Ground state of 13 particles with the Riesz repulsion 1/r² on a ring torus

13 identical classical particles lie on the torus (ρ − 3)² + z² = 1 (ρ is the distance from the z axis). Each of the 78 pairs adds v = 1/r², with r the straight-line distance. Enclose the lowest energy E₀ over all configurations.

Bounds are rounded outwards (lower ones down, upper ones up). Gaps come from the printed bounds, and shares of the gap are rounded so that they add up.

The tangent in r² at r = 5.89 gives v ≥ 0.05765 − 0.00083089r² (rounded outwards). All points lie in a ball of squared radius 16, so Σ_pairs r² ≤ 2704, and E₀ ≥ 2.24. A regular 13-gon at ρ = 4 has the distances 1.915, 3.718, 5.305, 6.584, 7.48, 7.942. Unrounded, they give v = 0.2728, 0.07235, 0.03553, 0.02307, 0.01787, 0.01586, so E₀ ≤ 5.688.

The best of 600 numerical descents (point group C2), with its particles grouped by place on the meridian, and with distances and energies from the unrounded positions:
particles | ρ | z | azimuths φ (°) | nearest r | Σv within
6 | 3.42 to 3.67 | 0.74 to 0.91 | 0 57 111 166 222 273 | 2.22 to 2.36 | 0.733
1 | 4 | 0 | 305 | 2.308 | 0
6 | 3.42 to 3.67 | −0.91 to −0.74 | 28 84 139 193 250 337 | 2.22 to 2.36 | 0.733
Pairs between rows add 0.366 (1 with 2), 2.761 (1 with 3), 0.366 (2 with 3). The total, verified and rounded up, gives E₀ ≤ 4.959.

Let K(x, x′) = Σ_m K_m(s, s′) cos m(φ − φ′), s being the place on the meridian. If each K_m is a positive semidefinite form in a few functions of s, then Σ_ij K, with i = j included, is a sum of squares. Subtracting it and sharing the one-body terms among the pairs gives E₀ ≥ 78 min [v − 2K(x, x′) + W(x) + W(x′)] with W = −K(x, x)/12. With functions adapted to the trial configuration above, a semidefinite program picks K at sampled positions, and the minimum is then bounded rigorously on small cells that cover all positions. Its dual, the relaxed optimum, is a pair distribution that no configuration need have. The table gives its (uncertified) particle count and mean z in zones cut midway between the rows above, omitting zones with under 0.01 and merging neighbours whose means nearly coincide. Gaps are relative to 13a|v′(a)| = 4.75, with a = 2.34 the median nearest distance.
functions for m = 0, 1, … | relaxed optimum | lower bound | gap | seconds
3 1 1 1 | 5.14 at 0.5, 7.86 at −0.33 | 3.79 | 25% | 4.5
4 3 1 1 1 | 6.15 at 0.58, 0.34 at −0.01, 6.51 at −0.56 | 4.334 | 13% | 5.6
6 4 3 3 2 1 1 | 6.46 at 0.73, 0.44 at −0.12, 6.1 at −0.77 | 4.860 | 2.1% | 6.6
7 5 5 5 4 3 3 2 1 1 | 6.5 at 0.81, 0.01 at −0.01, 6.49 at −0.81 | 4.918 | 0.86% | 9.7
10 7 7 7 7 7 5 4 3 3 2 2 1 1 | 6.5 at 0.81, 6.5 at −0.81 | 4.920 | 0.82% | 12

A harmonic costs nothing on a thin ring where its own sum vanishes. On the trial's first row of 6, the unrounded angles give Σ_ij cos m(φ − φ′) = 0.35, 0.49, 0.65, 1.02, 1.65, 13.23, 21.47, 2.18, 0.8, 0.07, 0.41, 0.91, 30.6 for m = 1 to 13. Of the best kernel's gap of 0.039 (with shares from unrounded values), 35% is the trial's Σ_ij K, led by m = 2 (8%), m = 3 (8%), m = 4 (6%) and m = 5 (4%). Passing from sampled positions to whole cells loses 3%, and the rest is pairs above the minimum.

In all, 4.920 ≤ E₀ ≤ 4.959, a gap of 0.82% against the tangent's 57%.